A spin-3 Bose gas with collision energies 5, 1, 0, 4: bounds for all particle numbers

N bosons of spin f = 3 share one spatial mode, so each has 7 states. With n_F the number of pairs of total spin F = 0, 2, 4, 6,
H = 5 n₀ + n₂ + 4 n₆.
Bound the ground-state energy E_N for every N, and the energy per pair e = lim 2E_N/N².

Bounds are rounded outwards (lower ones down, upper ones up). Gaps and percentages come from the printed numbers.

The energy per pair is linear in the fractions x_F of pairs with each F, and any condensate bounds it from above. In one Zeeman state the x_F are squared Clebsch–Gordan coefficients, and the energies are about 4 for |3⟩, 2.182 for |2⟩, 2.104 for |1⟩ and 2.636 for |0⟩. The lowest has x = (0, 2/7, 20/77, 5/11). Among all superpositions of two Zeeman states, the following have the two lowest interior minima. The state √p |3⟩ + √(1 − p) |−1⟩ has 4 p² + (162/77) (1 − p)² + (74/77) p(1 − p), which is 48527/30492 ≤ 1.5915 at p = 125/396. The state √p |3⟩ + √(1 − p) |−2⟩ has 4 p² + (24/11) (1 − p)² + (101/77) p(1 − p), which is 7871/4620 ≤ 1.7037 at p = 47/150. Varying all 7 amplitudes gives e ≤ 1.5748, with x ≈ (0.001, 0.237, 0.429, 0.333).

For k = 1, …, 6, the rank-k multipole's square, N + 2 Σ R_k(F) n_F with the 6j symbol R_k(F) = 7{3 3 F; 3 3 k}, isn't negative. So G_k = Σ R_k(F) x_F ≥ −1/(N − 1), which tends to 0. Minimizing over the x_F under such conditions bounds e from below. Start from e ≥ 0 at x₄ = 1, and each time impose the violated one that gains most.
1. G₁ = (−12 x₀ − 9 x₂ − 2 x₄ + 9 x₆)/12 is −1/6 there. Imposing G₁ ≥ 0 gives e ≥ 0.7272, at x₄ = 9/11 and x₆ = 2/11. In its place, G₂ (which was −0.50) would give 0.6122.
2. G₂ = (60 x₀ + 19 x₂ − 30 x₄ + 25 x₆)/60 is −1/3 there. Imposing G₂ ≥ 0 gives e ≥ 1.5714, at x₂ = 5/21, x₄ = 3/7 and x₆ = 1/3.
All 6 now hold. As Σ x_F = 1,
5 x₀ + x₂ + 4 x₆ = 11/7 + (141/77) G₁ + (195/77) G₂ + (30/11) x₀,
so for every N, (11/7) N(N − 1) − (48/11) N ≤ 2E_N ≤ 1.5748 N(N − 1).

Unrounded, the best condensate has G₁ ≈ 0, G₂ ≈ 0.00041, G₃ ≈ 0.17, G₄ ≈ 0.11, G₅ ≈ 0.21, G₆ ≈ 0.12. With its energy rounded up to 1.5748, the excess of 0.0034 over 1.5714 comes from the certificate's terms (multiplier times value in the unrounded state), led by (30/11)·0.000832 for x₀ (67%) and (195/77)·0.000408 for G₂ (30%). The other 3% is rounding.

Any q of the bosons have at least the q-particle ground energy, so that energy per pair also bounds e. It can be taken for the plain H, or after subtracting the best multiples of the G_k.
q | levels | e ≥, plain | e ≥, with G_k | gap | time
2 | 4 | 0.0000 | 1.5714 | 0.53% | <1 ms
3 | 8 | 0.4409 | 1.5714 | 0.53% | 40 ms
4 | 18 | 0.4409 | 1.5714 | 0.53% | 90 ms
6 | 58 | 1.0425 | 1.5714 | 0.53% | 0.1 s
8 | 151 | 1.1367 | 1.5714 | 0.53% | 0.2 s
12 | 676 | 1.3169 | 1.5714 | 0.53% | 1 s
Gaps are shares of 31/14 − 1.5748, the gain over the mean pair energy. So 1.5714 ≤ e ≤ 1.5748. With the energy capped at that upper bound, the linear program proves that the optimal condensate has x₀ ≤ 0.002 and a spin per boson, √(12 G₁), of at most 0.15.

At finite N, the bounds on E_N are:
N | ≥ (same certificate) | ≥ (linear program at this N) | ≤ (diagonalization) | ≤ (condensate)
8 | 26.5 | 26.5 | 31.9 | 44.1
9 | 36.9 | 36.9 | 44.3 | 56.7
12 | 77.5 | 77.5 | 87.0 | 104.0
16 | 153.6 | 153.6 | 167.3 | 189.0
24 | 381.3 | 381.3 | 402.6 | 434.7